A two-dimensional donor with Rashba and Dresselhaus couplings

In effective atomic units, H = ½p² + 2.2σ_xp_y − 1.8σ_yp_x − 1/r, with Pauli matrices σ. The Rashba and Dresselhaus constants are 2 and 0.2, with x along [110]. Enclose E, the second level with J_z = L_z + σ_z/2 ≡ 1/2 mod 2, in the 2D continuum.

Bounds are rounded outwards (lower ones down, upper ones up). Gaps and percentages come from the printed numbers.

Without the attraction, H₀ has the lowest band ½p² − √((2.2p_y)² + (1.8p_x)²). Its minimum is at |p| = 2.2, where the energy is E₀ = −2.2²/2 = −2.42.

Giving 0.115p² to the attraction puts its second level in this sector, n = 3/2, at −(2/9)/0.23. Then the band of H₀ − 0.115p² starts at −2.2²/1.54 = −22/7. Together, E ≥ −4.1091.

To prove E ≥ ε, show that H − ε has at most one negative eigenvalue. For a share t of the kinetic energy, write H − ε = [t(p² + λ²)/2 − 1/r] + W. The bracket is diagonal in the Sturmians, which are Coulomb functions with the common exponent λ and ⟨1/r⟩ = 1. Its entries are tλn − 1, with n = radial nodes + |m| + ½, so only the first few are negative. If W ≥ 0, then W ≥ WP(PWP)⁻¹PW for any projector P (Aronszajn), and with P on a few Sturmians that leaves a finite matrix.

Now P takes all Sturmians with n ≤ N. The upper bound is Rayleigh–Ritz's in the same shells, with its own λ, and both are checked in interval arithmetic.
N | functions | λ | t | lower | upper | gap/binding | seconds, given λ
3/2 | 4 | 2.7 | 0.19 | −3.69 | −0.2 | 5.8 | 0.008
5/2 | 9 | 2.7 | 0.15 | −3.40 | −2.64 | 1.3 | 0.008
9/2 | 25 | 2.7 | 0.11 | −3.122 | −2.956 | 0.27 | 0.009
13/2 | 49 | 2.7 | 0.098 | −3.046 | −3.011 | 0.058 | 0.01
19/2 | 100 | 2.7 | 0.095 | −3.0264 | −3.0237 | 0.0045 | 0.02
27/2 | 196 | 2.7 | 0.095 | −3.024959 | −3.024882 | 1.3e-4 | 0.04
39/2 | 400 | 2.7 | 0.095 | −3.02491806 | −3.02491769 | 6.1e-7 | 0.2
The binding energy obeys 0.60491769 ≤ E₀ − E ≤ 0.60491806, and relative gaps use its lower end. The earlier lower bound falls short of the best upper one by 179% (shared kinetic energy).

Keeping only the lowest angular momenta, at N = 27/2 and the same λ, with t searched afresh:
max abs(m) | its weight in ψ at N = 39/2 (uncertified) | lower | upper
0 | 0.0130 | −4.2 | −0.2
1 | 0.4237 | −3.61 | −2.43
2 | 0.3934 | −3.26 | −2.92
3 | 0.0848 | −3.14 | −2.942
4 | 0.0684 | −3.052 | −3.014

The best Ritz function's moments (uncertified) are ⟨1/r⟩ ≈ 1.12, ⟨r⟩ ≈ 1.20, ⟨σ_xp_y⟩ ≈ −1.62 and ⟨σ_yp_x⟩ ≈ 0.757.

Other levels, bounded the same way:
sector | level | lower | upper | level − E ≥ | ≤
J_z ≡ 1/2 mod 2 | 1 | −5.11511 | −5.11510 | −2.09020 | −2.09018

Varying a factor on the coupling:
factor | E₀ | binding at least | at most
0.3 | −0.2178 | 0.38937 | 0.38938
0.7 | −1.186 | 0.55392 | 0.55393
1 | −2.42 | 0.60491 | 0.60492
1.4 | −4.7432 | 0.61166 | 0.61172